Choosing moments to bound the energy of a seven-site cluster with nine bonds in the Hubbard model

The seven sites have one orbital each, and the nine bonds are 1–2–3–4, 5–6, 1–3, 1–4, 1–5, 2–4 and 5–7. The Hamiltonian is H = −Σ tᵢⱼhᵢⱼ + U Σ nᵢ↑nᵢ↓, where hᵢⱼ = Σσ (c†ᵢσ cⱼσ + h.c.) hops along a bond. The hopping tᵢⱼ is 0.5 on 5–6 and 5–7, and 1 on the other bonds, with U = 6.

E₀ is the lowest energy of this finite lattice model with nine electrons. Which of 10 families of constraints raise a lower bound on it most cheaply?

Bounds are rounded outwards (lower ones down, upper ones up). Unless stated otherwise, gaps and percentages come from the printed numbers.

The one-electron levels are −3.091, −0.864, 0, 0.350, 1 (twice) and 1.605, so nine free electrons leave an open shell, with one in the two orbitals at 1, at a total of −6.21. With the interaction, the best determinant found gives E₀ ≤ 7.9986, and a Lanczos vector of spin 1/2 over 735 determinants gives E₀ ≤ 7.8136. Their difference, 0.1850, serves as the correlation energy.

A ground state chosen with total Sᶻ = ½ makes the matrix ⟨A†B⟩ positive semidefinite for A, B in any list of operators, and has ⟨A†(Σnᵢ − 9)⟩ = ⟨A†(Sᶻ − ½)⟩ = 0, so the least ⟨H⟩ under these conditions is a lower bound. The first list has 1, cᵢσ, nᵢ, nᵢ↑nᵢ↓, cᵢ↑cᵢ↓, the spins Sᵢ and their adjoints. Averaging over the 12 permutations of the sites that preserve H leaves 110 unknown moments, and the bound is 5.9324. No state has the optimal moments found. They make site 1 empty, single and double with probabilities p₀ = 0.000, p₁ = 1.000 and p₂ = 0.000, for which Cauchy–Schwarz limits √(⟨h₁₂⟩² + ⟨h₁₃⟩² + ⟨h₁₄⟩² + ⟨h₁₅⟩²) to √(8p₁)(√p₀ + √p₂) = 0.00, yet they have √(0.481² + 0.481² + 0.481² + 1.610²) = 1.81.

At site 2 the equations of motion are
  [c₂↑, H] = −c₁↑ − c₃↑ − c₄↑ + 6n₂↓c₂↑,
  [n₂↓c₂↑, H] = 6n₂↓c₂↑ − (n₂↓c₁↑ − S⁻₂c₁↓ + c†₁↓c₂↑c₂↓) − (n₂↓c₃↑ − S⁻₂c₃↓ + c†₃↓c₂↑c₂↓) − (n₂↓c₄↑ − S⁻₂c₄↓ + c†₄↓c₂↑c₂↓).
They suggest some of these 10 candidates, each taken together with adjoints, spin-rotated images and i ↔ j:
- Hubbard operators: nᵢ↓cᵢ↑ on the 7 sites
- spin-flip hops: c†ᵢ↑cⱼ↓ on the 9 bonds
- singlet pairs: cᵢ↑cⱼ↓ − cᵢ↓cⱼ↑ on the 9 bonds
- spin-dressed electrons: Sᶻᵢcⱼ↑ + S⁻ᵢcⱼ↓ on the 9 bonds
- charge-dressed electrons: nᵢcⱼ↑ on the 9 bonds
- exchange operators: Sᵢ·Sⱼ on the 9 bonds
- spin twists: Sᵢ×Sⱼ on the 9 bonds
- distant spin dressings: Sᶻᵢcₖ↑ + S⁻ᵢcₖ↓ on the 6 pairs i, k two bonds apart
- distant pairs: cᵢσ cₖσ′ on the 6 pairs i, k two bonds apart
- four-site density matrices: ρ ⪰ 0 on the 11 connected sets of four

Each round tries every candidate left. The table gives the share of the remaining gap that it closes, and in brackets the moments that it adds. Of those that close at least 2% and a third of the round's largest share, the best per added moment is kept. A row ends when its family is kept, and too large means over 3500 moments. Nothing tried in round 5 reaches 2%, so we stop there. Figures for sets whose bounds aren't printed use unrounded values.

candidate | round 1 | round 2 | round 3 | round 4 | round 5
Hubbard operators | 62% (44)
spin-flip hops | 8% (108) | 0% (94) | 0.2% (74) | 0.2% (63) | <0.1% (46)
singlet pairs | 34% (29) | 0% (22) | 0.2% (22) | 0.2% (22) | 0% (16)
spin-dressed electrons | 0% (126) | 82% (140)
charge-dressed electrons | 31% (117) | 65% (127) | 29% (169) | 33% (203)
exchange operators | 0% (43) | 0% (43) | 1% (37) | 3% (25) | <0.1% (25)
spin twists | 0% (27) | 0% (27) | <0.1% (21) | <0.1% (16) | 0% (16)
distant spin dressings | 0% (78) | 10% (89) | 30% (159)
distant pairs | 4% (49) | 1% (39) | 0.3% (39) | 1% (32) | 0% (32)
four-site density matrices | too large | too large | too large | too large | too large

round | added | moments | largest block | seconds for the kept set | E₀ ≥ | gap/correlation energy
1 | Hubbard operators | 154 | 14 | 0.07 | 7.0966 | 388%
2 | spin-dressed electrons | 294 | 21 | 0.2 | 7.6823 | 71%
3 | distant spin dressings | 453 | 28 | 0.4 | 7.7216 | 50%
4 | charge-dressed electrons | 656 | 39 | 0.9 | 7.7516 | 34%

The spin-dressed electrons work together with the Hubbard operators: they raise the bound by under 0.001 in round 1, but by 0.5857 in round 2. Once the spin-dressed electrons are in, the gain from charge-dressed electrons falls from 0.464 to 0.038. Leaving one family out of the final set multiplies its gap by 13 (Hubbard operators), 3.4 (spin-dressed electrons), 1.51 (distant spin dressings) and 1.48 (charge-dressed electrons).

Here are some uncertified moments of the optima found, beside the symmetry-averaged trial state's. Spin correlations are left out where the energy needn't fix them yet.

moment | round 1 | round 2 | round 4 | trial state
⟨n₁⟩ | 1.209 | 1.257 | 1.263 | 1.284
⟨n₂⟩ | 1.155 | 1.240 | 1.249 | 1.263
⟨n₅⟩ | 1.383 | 1.371 | 1.378 | 1.418
⟨n₆⟩ | 1.471 | 1.325 | 1.306 | 1.254
⟨n₁↑n₁↓⟩ | 0.219 | 0.279 | 0.282 | 0.303
⟨n₂↑n₂↓⟩ | 0.156 | 0.241 | 0.250 | 0.264
⟨n₅↑n₅↓⟩ | 0.387 | 0.390 | 0.396 | 0.434
⟨n₆↑n₆↓⟩ | 0.473 | 0.327 | 0.307 | 0.255
⟨h₁₂⟩ | 0.481 | 0.484 | 0.463 | 0.436
⟨h₁₅⟩ | 0.939 | 0.864 | 0.811 | 0.857
⟨h₂₃⟩ | 0.618 | 0.507 | 0.512 | 0.526
⟨h₅₆⟩ | 0.787 | 0.761 | 0.773 | 0.673
⟨S₁·S₂⟩ | – | 0.072 | 0.079 | 0.089
⟨S₁·S₅⟩ | – | −0.199 | −0.182 | −0.208
⟨S₂·S₃⟩ | – | 0.105 | 0.096 | 0.118
⟨S₅·S₆⟩ | – | −0.091 | −0.098 | 0.003

The mean occupations per one-electron orbital, each rounded on its own, are:

level | round 1 | round 2 | round 4 | trial state
−3.091 | 2.000 | 1.981 | 1.984 | 1.988
−0.864 | 1.994 | 1.892 | 1.893 | 1.945
0.000 | 1.724 | 1.522 | 1.472 | 1.000
0.350 | 1.087 | 1.141 | 1.116 | 1.520
1.000 | 0.846 | 0.987 | 0.993 | 1.000
1.605 | 0.503 | 0.491 | 0.549 | 0.547

With the multipliers checked in interval arithmetic, the families kept give 7.7516 ≤ E₀ ≤ 7.8136. For other values of U, here is the bracket with the first list and Hubbard operators, and the share of it that one more family closes. Families that would need 1800 moments or more in the original model are left out.

U | −8 | −2 | 1 | 2 | 4 | 8 | 16
E₀ ≤ | −35.542 | −12.926 | −3.196 | −0.668 | 3.698 | 11.872 | 27.960
E₀ ≥ | −36.310 | −13.185 | −3.447 | −1.149 | 3.039 | 11.127 | 27.175
spin-flip hops | 15% | 19% | 0% | 0% | 0% | 0% | 0%
singlet pairs | 0% | 0% | 5% | 0% | 0% | 0% | 0%
spin-dressed electrons | 33% | 47% | 84% | 78% | 77% | 84% | 87%
charge-dressed electrons | 43% | 72% | 33% | 32% | 54% | 69% | 72%
exchange operators | 0% | 0% | 0% | 0% | 0% | 0% | 0%
spin twists | 0% | 0% | 0% | 0% | 0% | 0% | 0%
distant spin dressings | 3% | 5% | 13% | 8% | 10% | 9% | 7%
distant pairs | 0% | 0% | 0% | 0% | 1% | 1% | 0.4%